Dicke model of 50 + 10 + 20 qubits with a diamagnetic term and a direct dipole coupling

Qubits with Pauli matrices X, Y, Z form groups of N = 50, 10 and 20, and Σₛ sums over group s. They couple to an untruncated mode through q = a + a† and yₛ = ΣₛXᵢ/√Nₛ. In units of a's quantum,
H = a†a + 0.25Σ₁Zᵢ + 0.75Σ₂Zᵢ + Σ₃Zᵢ + 0.25q² + 0.3qy₁ + 0.5qy₂ + 0.6qy₃ − 0.25y₂y₃.
Enclose the ground energy E over all spin sectors, and ⟨q²⟩.

Bounds are rounded outwards (lower ones down, upper ones up), and product states' energies are rounded up. Gaps come from the printed numbers.

With |A|² = A†A, a†a = |a − a†|²/4 + q²/4 − 1/2, so the commuting coordinates x = (q, y₁, y₂, y₃) have the potential xᵀKx/4, with K = [2, 0.6, 1, 1.2; 0.6, 0, 0, 0; 1, 0, 0, −0.5; 1.2, 0, −0.5, 0]. The qubits' splittings are Δ = 0.5, 1.5, 2. If each group were an oscillator (Holstein–Primakoff), the squared frequencies would be the eigenvalues of diag(1, 0.5, 1.5, 2)(K + diag(0, 0.5, 1.5, 2)), so z⁴ − 8.5z³ + 18.2525z² − 3.3875z − 1.38 = 0 and z ≈ −0.192, 0.443, 3.26, 4.99. A negative root means that ⟨X⟩ = 0 is unstable at large N, so there is no estimate. A product state with ⟨X⟩ = 0.527, 0.713, 0.525, and each mode in its best Gaussian state, gives E ≤ −40.696. Ritz's method on 4459 permutation-symmetric states about it gives E ≤ −40.840, a gain of C ≈ 0.144.

From below, subtract |A|²/4 for one operator A on each mode and each qubit, as if the ground state were a Gaussian in x.
For a: A = (a − a†) + 1.206q + 0.53y₁ + 0.566y₂ + 0.468y₃. Its commutator leaves (1.206 − 1)/2 = 0.103.
For a qubit of group 1: A = −icY + 0.767(X − y₁/√50) + (0.301q + 0.477y₁ − 0.166y₂ − 0.089y₃)/√50. Its own X has the weight 0.767 + (0.477 − 0.767)/50 = 0.7612, so c = 0.5/0.7612 ≈ 0.65686 makes the commutator supply 0.25Z. In the sum over the group, Σ(X − y/√N)² = N − y² and its cross terms cancel, so the group costs 50(c² + 0.767²)/4 ≤ 12.747.
For a qubit of group 2: A = −icY + 1.464(X − y₂/√10) + (0.42q − 0.217y₁ + 1.295y₂ − 0.224y₃)/√10. Its own X has the weight 1.464 + (1.295 − 1.464)/10 = 1.4471, so c = 1.5/1.4471 ≈ 1.0366, and the cost is 10(c² + 1.464²)/4 ≤ 8.045.
For a qubit of group 3: A = −icY + 1.534(X − y₃/√20) + (0.525q − 0.177y₁ − 0.339y₂ + 1.439y₃)/√20. Its own X has the weight 1.534 + (1.439 − 1.534)/20 = 1.52925, so c = 2/1.52925 ≈ 1.3078, and the cost is 20(c² + 1.534²)/4 ≤ 20.318.
Let W's rows be the linear forms in x that end each A. What is left of K is
K + diag(0, 0.767², 1.464², 1.534²) − WᵀW = [0.002938, 0.001308, 0.001445, 0.000986; 0.001308, 0.001442, 0.000214, 0.000508; 0.001445, 0.000214, 0.003438, −0.001761; 0.000986, 0.000508, −0.001761, 0.005314].
That is positive semidefinite, with the nonzero pivots 0.0029, 8.6e-4, 0.0025, 0.0030, so E ≥ 0.103 − 12.747 − 8.045 − 20.318 = −41.007.

With more digits, and with parts of W left out:
restriction | lower bound | gap/C | time
no x in the mode's A (adiabatic) | −41.412 | 4.0 | 20 ms
W diagonal | −42.992 | 15 | 20 ms
no q in the qubits' A | −41.152 | 2.2 | 20 ms
no y in the mode's A | −41.393 | 3.8 | 20 ms
no restriction | −40.999 | 1.1 | 10 ms

Re-optimized squares give H + 0.05q² ≥ −40.469 and H − 0.05q² ≥ −41.873. Subtracting E ≤ −40.84 and dividing shows 7.42 ≤ ⟨q²⟩ ≤ 20.66 in the ground state, where a's vacuum has 1.

With one thing changed, and C taken afresh in each row:
change | product state's ⟨X⟩ | its energy | oscillator estimate | E | gap/C
mode–qubit couplings × 0.25 | 0, 0, 0 | −39.792893 | −39.824587 | [−39.824495, −39.824462] | 0.0010
× 0.5 | 0, 0, 0 | −39.79289 | −39.86956 | [−39.86917, −39.86898] | 0.0025
× 0.75 | 0, 0, 0 | −39.7928 | −39.9750 | [−39.9720, −39.9701] | 0.011
× 1.5 | 0.912, 0.954, 0.888 | −57.543 | unstable | [−57.725, −57.581] | 3.8
× 2 | 0.973, 0.985, 0.962 | −89.732 | unstable | [−89.851, −89.747] | 6.9
each N × 4 | 0.527, 0.713, 0.525 | −163.406 | unstable | [−163.710, −163.545] | 1.2
each N × 20 | 0.527, 0.713, 0.525 | −817.861 | unstable | [−818.165, −817.999] | 1.2